Delsarte–Yudin bounds for 44 quaternionic lines on ℍP³ with the logarithmic repulsion −ln r

N = 44 lines in quaternionic 4-space act as classical particles. Unit vectors x and y have the distance r = √(1 − |⟨x,y⟩|²). The energy E sums −ln r over all 946 pairs, and E₀ is its minimum.

Bounds are rounded outwards (lower ones down, upper ones up). Gaps come from the printed bounds, and shares of the gap are rounded so that they add up.

With t = |⟨x,y⟩|², a pair has f(t) = −½ ln(1 − t). The zonal polynomials of ℍP³ are P₁ = (4t − 1)/3, P₂ = (15t² − 9t + 1)/7, P₃ = (55t³ − 55t² + 15t − 1)/14, P₄ = (1001t⁴ − 1430t³ + 660t² − 110t + 5)/126, … By the addition theorem, each structure factor S_k = 1 + (1/22) Σ_pairs P_k(t) is a sum of squares. For h = Σ c_k P_k,
E = 968 c₀ − 22 h(1) + Σ_pairs (f − h) + 22 Σ_(k≥1) c_k S_k,
so E₀ ≥ 968 c₀ − 22 h(1) if h ≤ f and c₁, c₂, … ≥ 0.

Where should h touch f? The uniform moments are ⟨t^j⟩ = 1/4, 1/12, 1/30, … If S₁ to S_m vanished, a particle's 43 partners would have Σ t^j = 44⟨t^j⟩ − 1 = 10, 8/3, 7/15, … up to j = m. Rule m, the Gauss or Radau quadrature for these sums, puts w partners at each root t of a polynomial. As f's derivatives are nonnegative, its Hermite interpolant there is an h ≤ f. Each has c_k ≥ 0, and proves E₀ ≥ 22 Σ w f. The last column is the rule's own 1 + Σ w P_(m+1)(t), which no real configuration can make negative. All entries are calculated from the unrounded t and w.
m | polynomial | t (w) | f(t) | lower bound | S_(m+1)
1 | 43t − 10 | 0.233 (43) | 0.1323 | 125.19 | −0.73
2 | t(15t − 4) | 0 (5.5), 4/15 (37.5) | 0, 0.1551 | 127.938 | 0.96
At m = 3, 60t² + 27t − 10 has a root outside (0, 1). Rule 2 has S₄ = 1.4, S₅ = 0.73, S₆ = 1.1, S₇ = 0.98, S₈ = 1.0, and nothing negative up to k = 14, so by duality those degrees add nothing.

For an explicit h of degree 2, round the nodes to 0, 0.25, 0.25 (doubled where h is tangent). Calculated unrounded and shown to 6 decimals, f's divided differences are
order 0: 0, 0.143841, 0.143841
order 1: 0.575364, 0.666667
order 2: 0.36521
h = 0.575364t + 0.36521t(t − 0.25)
= 0.484062t + 0.36521t²
= 0.15145 + 0.527391 P₁ + 0.170431 P₂.
Here f − h = t(t − 0.25)² f⁽³⁾(ξ)/6 ≥ 0, h(1) = 0.849272 and E₀ ≥ 127.91.

The best of 676 numerical descents has, numerically, 44 inequivalent sites, with t from 0.001 to 0.348. Its verified energy gives 127.938 ≤ E₀ ≤ 128.123. Random positions average 146.40, so the correlation energy (the amount that the upper bound saves) is 18.28. Relative to the correlation energy, the gap is 16% at degree 1 and 1.0% at 2.

Of the remaining gap of 0.185, Σ (f − h) supplies 93.7% (all shares are uncertified, and from unrounded values). Here the trial's pairs are assigned to the relaxed optimum's nearest shell in t:
r | partners, relaxed | partners, trial | share of gap
0.856 | 37.5 | 36.41 | 55.0%
1.000 | 5.50 | 6.59 | 38.7%
The S_k supply 6.3%. Forbidding P_k at degree 2 adds the last column to the relative gap. A 0 means zero within the solvers' tolerance.
k | c_k | relaxed S_k | trial S_k | share of gap | loss
1 | 0.530 | 0 | 5.8×10⁻⁶ | under 0.1% | 700%
2 | 0.175 | 0 | 0.0030 | 6.3% | 15%

No slack term can exceed the gap, so a ground state has every r ≥ 0.44 (by interval bounds on the last f − h; the trial's least is 0.808) and S₁ ≤ 0.185/(22c₁) ≤ 0.016.